Free energy of the Ising ferromagnet on the fluorite net with two types of bond

The infinite fluorite net has sites A, B and C in each cell (x,y,z). With a bare letter meaning cell 0, the bonds of type 1 are the translates of A–B, A–B(−1,0,0), A–B(0,−1,0), B–C, B–C(−1,0,0) and B–C(0,−1,0); those of type 2 are the translates of A–B(0,0,−1) and B–C(0,0,−1). Each site has a spin + or −, and δᵢⱼ is 1 for equal spins and 0 otherwise. The Boltzmann weight has a factor (5/4)^δᵢⱼ for each bond of type 1 and 2^δᵢⱼ for each bond of type 2. Up to a shift of the energy's zero, that is H = −ΣJσᵢσⱼ with βJ₁ = 0.112 and βJ₂ = 0.347. Z sums these weights on a box of N sites with free boundaries. Bound p = lim (ln Z)/N, which is −βf per site.

Bounds are rounded outwards (lower ones down, upper ones up), and the gaps between them come from the printed numbers.

The best product state found is uniform. By Gibbs–Bogoliubov, p is at least any state's entropy plus its mean log weight, here ln 2 + ln(5/4) + (1/3) ln 2, so p ≥ 1.1473.

Order the sites by z, then y, then x, then letter, and write the weight as a product of one factor W per site, which depends on that site and on a few earlier ones, its shield. Summing over the last site turns its W into a number R(shield), and so on backwards, so each site multiplies Z by between min R and max R. Moving a positive factor from some sites in one W to their translates in another leaves p unchanged, and can make R more even. Each site is numbered 0, and its shield 1, 2, … is the first k of its list, but always includes those before the semicolon, with which it interacts.
A: B(−1,0,0), B(0,−1,0), B(0,0,−1); C(0,0,−1), C(−1,0,0), C(0,−1,0), B(0,1,−1), B(1,0,−1), B(1,−1,0), C(0,1,−1), C(1,0,−1), C(−1,1,−1)
B: A, C(−1,0,0), C(0,−1,0), C(0,0,−1); B(0,1,−1), B(1,0,−1), B(1,−1,0), C(0,1,−1), C(1,0,−1), C(−1,1,−1), C(1,−1,0), B(1,1,−1)
C: B; C(0,1,−1), C(1,0,−1), C(1,−1,0), B(1,1,−1), B(0,2,−1), B(0,1,−1), B(2,0,−1), B(1,0,−1), C(−1,0,0), C(0,−1,0), B(1,−1,0)
Shield states are listed up to reversing all spins.

With nothing moved, only the sites that interact with site 0 matter.
A: W = (5/4)^(δ₀₁ + δ₀₂) · 2^δ₀₃, so R(+++) = 25/8 + 1 = 33/8, R(++−) = 25/16 + 2 = 57/16, R(+−+) = R(+−−) = 5/2 + 5/4 = 15/4.
B: W = (5/4)^(δ₀₁ + δ₀₂ + δ₀₃) · 2^δ₀₄, so R(++++) = 125/32 + 1 = 157/32, R(+++−) = 125/64 + 2 = 253/64, R(++−+) = R(+−++) = R(+−−−) = 25/8 + 5/4 = 35/8, R(++−−) = R(+−+−) = R(+−−+) = 25/16 + 5/2 = 65/16.
C: W = (5/4)^δ₀₁, and R = 5/4 + 1 = 9/4 always.
Hence 57/16 × 253/64 × 9/4 ≤ e^(3p) ≤ 33/8 × 157/32 × 9/4, and 1.151 ≤ p ≤ 1.273.

At k = 3, move factors from 2,4 of B to 0,3 of C and 3,4 of B to 0,2 of C.
A: W = (5/4)^(δ₀₁ + δ₀₂) · 2^δ₀₃, so R(+++) = 25/8 + 1 = 33/8, R(++−) = 25/16 + 2 = 57/16, R(+−+) = R(+−−) = 5/2 + 5/4 = 15/4.
B: W = (5/4)^(δ₀₁ + δ₀₂ + δ₀₃) · 2^δ₀₄ · (11/12)^(δ₂₄ + δ₃₄), so R(++++) = 3.2823 + 0.8403 ≈ 4.123, R(+++−) = 1.953 + 2.000 = 3.953, R(++−+) = R(+−++) = 2.8646 + 1.1458 ≈ 4.010, R(++−−) = R(+−+−) = 1.432 + 2.292 = 3.724, R(+−−+) = 2.500 + 1.563 = 4.063, R(+−−−) = 1.050 + 2.626 = 3.676.
C: W = (5/4)^δ₀₁ · (12/11)^(δ₀₂ + δ₀₃), so R(+++) = 180/121 + 1 = 301/121, R(++−) = R(+−+) = 15/11 + 12/11 = 27/11, R(+−−) = 5/4 + 144/121 = 1181/484.
Hence, rounding outwards, 57/16 × 3.676 × 1181/484 ≤ e^(3p) ≤ 33/8 × 4.123 × 301/121, and 1.154 ≤ p ≤ 1.249.

At k = 5, move factors from 2,3 of A to 0,5 of B; 3,4 of A to 1,0 of C; 1,4 of B to 0,4 of A; 2,4 of B to 0,3 of C and 3,4 of B to 0,2 of C.
A: W = (5/4)^(δ₀₁ + δ₀₂) · 2^δ₀₃ · (15/16)^δ₂₃ · (32/33)^δ₃₄ · (13/12)^δ₀₄, so R(+++++) = R(++++−) = 1625/528 + 10/11 = 2105/528, R(+++−+) = R(+++−−) = 505/128, R(++−++) = R(++−+−) = 709/192, R(++−−+) = R(++−−−) = 358/99, R(+−+++) = R(+−++−) = 380/99, R(+−+−+) = R(+−+−−) = 185/48, R(+−−++) = R(+−−+−) = 925/256, R(+−−−+) = R(+−−−−) = 25/22 + 325/132 = 475/132.
B: W = (5/4)^(δ₀₁ + δ₀₂ + δ₀₃) · 2^δ₀₄ · (16/15)^δ₀₅ · (12/13)^(δ₁₄ + δ₂₄ + δ₃₄), so R(+++++) = 4.064, R(++++−) = 3.911, R(+++−+) = 4.083, R(+++−−) = 1.953 + 2.133 = 4.086, R(++−++) = R(+−+++) = R(+−−−−) = 3.905, R(++−+−) = R(+−++−) = R(+−−−+) = 2.663 + 1.136 = 3.799, R(++−−+) = R(+−+−+) = R(+−−+−) = 3.846, R(++−−−) = R(+−+−−) = R(+−−++) = 3.904.
C: W = (5/4)^δ₀₁ · (33/32)^δ₀₁ · (13/12)^(δ₀₂ + δ₀₃), so R(+++++) = R(++++−) = R(+++−+) = R(+++−−) = 1.513 + 1 = 2.513, R(+−−++) = R(+−−+−) = R(+−−−+) = R(+−−−−) = 1.289 + 1.174 = 2.463, and otherwise R = 2.480.
Hence, rounding outwards, 475/132 × 3.798 × 2.462 ≤ e^(3p) ≤ 2105/528 × 4.087 × 2.513, and 1.171 ≤ p ≤ 1.238.

Next, arbitrary moved factors are optimized for each side separately, the lower one by a local search. The upper bound is then the Markov entropy decomposition, which replaces the entropy per site by that of a site given its shield. Gaps are relative to Δ = p − 1.1473, the gain over uniformly random states, which is 0.0537 at the midpoint of the best bounds.
k | shield states | p ≥ | p ≤ | gap/Δ | time
1 | 13 | 1.151 | 1.273 | 227% | 0.06 s
2 | 14 | 1.156 | 1.257 | 188% | 0.06 s
3 | 16 | 1.161 | 1.247 | 160% | 0.06 s
4 | 24 | 1.173 | 1.233 | 112% | 0.07 s
6 | 96 | 1.193 | 1.212 | 35% | 0.1 s
8 | 384 | 1.195 | 1.208 | 24% | 0.2 s
10 | 1,536 | 1.1977 | 1.2046 | 13% | 0.7 s
12 | 6,144 | 1.1987 | 1.2033 | 8.6% | 6 s

The Bethe approximation, 1.1990, is not excluded by the bounds. At k = 8, the upper bound is 1.273 with nothing moved, no better with one-site factors, 1.209 with pairs, no better with triples and 1.208 with four-site factors, as with all factors.

The local distribution that attains the k = 12 upper bound has, uncertified, ⟨δᵢⱼ⟩ = 0.582 on type 1 and ⟨δᵢⱼ⟩ = 0.679 on type 2, against 0.500 and 0.500 in the product state. With the weight 2^(δᵢⱼ) changed to w^(δᵢⱼ), the bounds on p are these.
w | product state ≥ | k = 8 ≥ | k = 8 ≤
5/4 | 0.990 | 1.0052 | 1.0101
3/2 | 1.051 | 1.0746 | 1.0824
5/3 | 1.086 | 1.1172 | 1.1267
2 | 1.147 | 1.195 | 1.208
5/2 | 1.230 | 1.297 | 1.314
3 | 1.314 | 1.386 | 1.406
5 | 1.592 | 1.656 | 1.683